Weighted clusters for the spin-1/2 Heisenberg model on a four-coordinated tetragonal net, J = (1, 1, 0.2)

Spins 1/2 sit on an infinite four-coordinated tetragonal net. Its 3D cell has four sites (A1 to A4), and A3(0,1,−1) is A3 shifted by (0,1,−1) cells. Each cell's eight bonds form three symmetry classes:
class 1, J₁ = 1: A1–A3(0,1,−1), A1–A4, A2–A3, A2–A4(0,−1,−1) (making chains)
class 2, J₂ = 1: A1–A2, A3–A4(1,−1,0) (making dimers)
class 3, J₃ = 0.2: A1–A2(1,0,0), A3–A4(1,0,0) (making dimers)
H = Σ J Sᵢ·Sⱼ counts each bond once, with ħ = 1. Bound the ground-state energy per site, e.

Bounds are rounded outwards (lower ones down, upper ones up). Unless stated otherwise, gaps and percentages come from the printed numbers.

Let c₁, c₂, c₃ be the means of ⟨S·S⟩ over each class. Then e = c₁ + 0.5 c₂ + 0.1 c₃. Adding angular momenta shows 2c₁ + c₂ ≥ −5/4 on a three-arm star (A1, A2, A4, A3(0,1,−1)) and 2c₁ + c₂ + c₃ ≥ −3/2 on a four-arm star (A1, A2, A4, A2(1,0,0), A3(0,1,−1)). Multiplying by 0.4 and 0.1 and summing gives e ≥ −0.6500.

Any state bounds e from above. These repeat a unit along the given cell vectors, perhaps with commuting or disjoint gates on top, so that interval arithmetic can evaluate them on the infinite lattice.
optimized unit | repeated by | e ≤
eight unentangled spins | (1,0,0) (0,1,0) (0,0,2) | −0.4 + 10⁻⁶
eight spins with 16 commuting gates exp(−iθSᶻSᶻ), one a bond, in local axes | (1,0,0) (0,1,0) (0,0,2) | −0.5371
one 16-site cluster | (1,1,0) (1,0,−2) (1,−1,0) | −0.5058
one 16-site cluster joined by four 4-site gates | (1,0,0) (0,2,0) (0,0,2) | −0.5494

For Anderson's cluster bound, spread one cell's total couplings, 4 for c₁, 2 for c₂ and 0.4 for c₃, over the matching terms in a cluster, to make an operator W. Averaged over its symmetry copies, ⟨W⟩ = 4e in the ground state, so e ≥ λ/4 for its lowest eigenvalue λ. The weights can be tuned, and other terms added with weights that cancel over equivalent places, since neither changes that average. These are five of 46 clusters tried with tuned weights, each the best trade-off of bound and simplicity in its size range, except III, picked as a weaker contrast:
I, A1 with its four neighbours and one further site: A1, A2, A2(1,0,0), A3(0,1,−1), A4, A3
II, A1 with its four neighbours and three further sites: A1, A2, A2(1,0,0), A3(0,1,−1), A4, A3, A4(1,0,−1), A4(0,−1,−1)
III, a class-3 bond with its six neighbours: A1, A2(1,0,0), A2, A1(1,0,0), A3(0,1,−1), A4(1,−1,−1), A4, A3(1,0,0)
IV, A1 with its four neighbours and six further sites: A1, A2, A2(1,0,0), A3(0,1,−1), A4, A3, A4(1,0,−1), A1(−1,0,0), A3(−1,1,0), A4(0,−1,−1), A4(1,−1,−1)
V, A1 with its four neighbours and eight further sites: A1, A2, A2(1,0,0), A3(0,1,−1), A4, A3, A4(1,0,−1), A1(−1,0,0), A1(1,0,0), A3(−1,1,0), A4(0,−1,−1), A4(1,−1,−1), A2(0,1,1)

The table has certified lower bounds on e, with the number of free weights in brackets. The gap is from a row's best bound to the best trial state's energy, relative to that energy's magnitude, 0.5494.
cluster | sites | bonds by class | equal weights | tuned weights | added pair terms | added four-site terms | gap | seconds
I | 6 | 3+1+1 | −0.6781 | −0.6392 (2) | −0.6378 (3) | none free | 16% | <0.1
II | 8 | 4+2+1 | −0.6984 | −0.6327 (4) | −0.6302 (10) | −0.6301 (28) | 15% | 0.2
III | 8 | 4+2+1 | −0.6399 | −0.6399 (1) | −0.6399 (2) | none free | 16% | 0.2
IV | 11 | 5+3+2 | −0.7283 | −0.6215 (7) | −0.6110 (22) | not run | 11% | 0.7
V | 13 | 6+4+2 | −0.6679 | −0.6080 (9) | −0.5920 (33) | not run | 7.8% | 8
On V, tuned weights close 51% of the gap from −0.6679 and added pair terms 14%. The 6 sites of I beat the 8 of III by 0.0021.

Number the sites of V from 1 to 13. Each row's terms share its weight evenly.
for | terms | equal weight | mean in a ground state of that W | tuned weight
c₁ | 1–4 | 2/3 | −0.417 | 1
c₁ | 1–5 | 2/3 | −0.309 | 1.41
c₁ | 2–6 | 2/3 | −0.469 | 0.53
c₁ | 2–11 | 2/3 | −0.469 | 0.53
c₁ | 3–12 | 2/3 | −0.586 | 0.05
c₁ | 5–13 | 2/3 | −0.515 | 0.48
c₂ | 1–2 | 0.5 | −0.222 | 1.36
c₂ | 3–9 | 0.5 | −0.394 | 0.04
c₂ | 4–7 | 0.5 | −0.542 | 0.18
c₂ | 5–10 | 0.5 | −0.372 | 0.42
c₃ | 1–3 | 0.2 | −0.113 | 0.26
c₃ | 2–8 | 0.2 | −0.200 | 0.14
Equal weights let c₁ be −0.586 on 3–12 but −0.309 on the equivalent 1–5. Tuning gives these two terms the weights 0.050 and 1.4, and both means become −0.408 in a mixture of the tuned W's lowest states. For total Sᶻ = 1/2, 3/2, 5/2, 7/2, 9/2, W's lowest levels are −2.4317, −2.4317, −2.4317, −2.3160, −1.9284, and no other sector goes below the least of them. With these rounded weights, interval Cholesky factorization proves W ≥ −2.4317, so e ≥ −0.6080.

That optimum still tells apart operators that the lattice makes equivalent. Added terms equalize the sets (a), (b) and (c) in turn, each the best of up to four tried, using nine of the 24 further free weights.
set | added terms | mean just before its turn | weight
(a) | S·S on 1–12 | 0.130 | −0.29
(a) | S·S on 3–4 | 0.192 | 0.105
(a) | S·S on 6–9 | 0.206 | 0.055
(a) | S·S on 8–11 | 0.220 | 0.13
(b) | S·S on 1–8 | 0.120 | 0.01
(b) | S·S on 1–9 | 0.095 | −0.151
(b) | S·S on 2–3 | 0.165 | 0.041
(b) | S·S on 7–12 | 0.213 | 0.1
(c) | S·S on 1–6 | 0.196 | 0.281
(c) | S·S on 1–7 | 0.167 | −0.405
(c) | S·S on 2–5 | 0.189 | −0.232
(c) | S·S on 10–13 | 0.249 | 0.356
The twelve earlier weights are now 0.81, 1.393, 0.605, 0.549, −0.001, 0.644, 1.321, −0.002, 0.058, 0.623, 0.173, 0.227. With this rounding, W ≥ −2.3831, so e ≥ −0.5958, a gain of 0.0122. With unrounded weights, the three steps bring 32%, 20% and 48% of the gain. The table's −0.5920 comes from a separate certificate, with all 33 free weights tuned to seven decimals.

The best lower bound is the table's entry for V with added pair terms, whose certificate isn't printed. So −0.5920 ≤ e ≤ −0.5494, which is 0.1494 to 0.1920 below the unentangled state's −0.4. Quantum Monte Carlo on 864 sites at temperature 1/40 gives an uncertified −0.5548 ± 0.0001, 87% of the way from the lower bound to the upper.
uncertified mean | optimum of cluster V | best trial state | difference × coefficient in e
c₁ | −0.3988 | −0.3555 | 0.0433
c₂ | −0.3517 | −0.3573 | −0.0028
c₃ | −0.1723 | −0.1530 | 0.0019
The last column adds up to 0.0424, which differs from cluster V's gap of 0.0426 owing to rounding.

Retuning cluster V, without added terms, at other values of J₃ gives these bounds, beside its uncertified means:
J₃ | e ≥ | c₁ | c₂ | c₃
−0.4 | −0.6241 | −0.40 | −0.36 | 0.19
−0.2 | −0.6060 | −0.41 | −0.37 | 0.16
0 | −0.5922 | −0.41 | −0.36 | −0.01
0.4 | −0.6297 | −0.40 | −0.36 | −0.24
0.6 | −0.6568 | −0.39 | −0.35 | −0.30
1 | −0.7257 | −0.37 | −0.32 | −0.39
Used as a trial state at another J₃, the original ground state has energy e + (0.5 c₃)(J₃ − 0.2), which can't be below that row's bound. Since e ≤ −0.5494, J₃ = 1 gives c₃ ≥ (−0.7257 + 0.5494)/0.4 ≥ −0.441.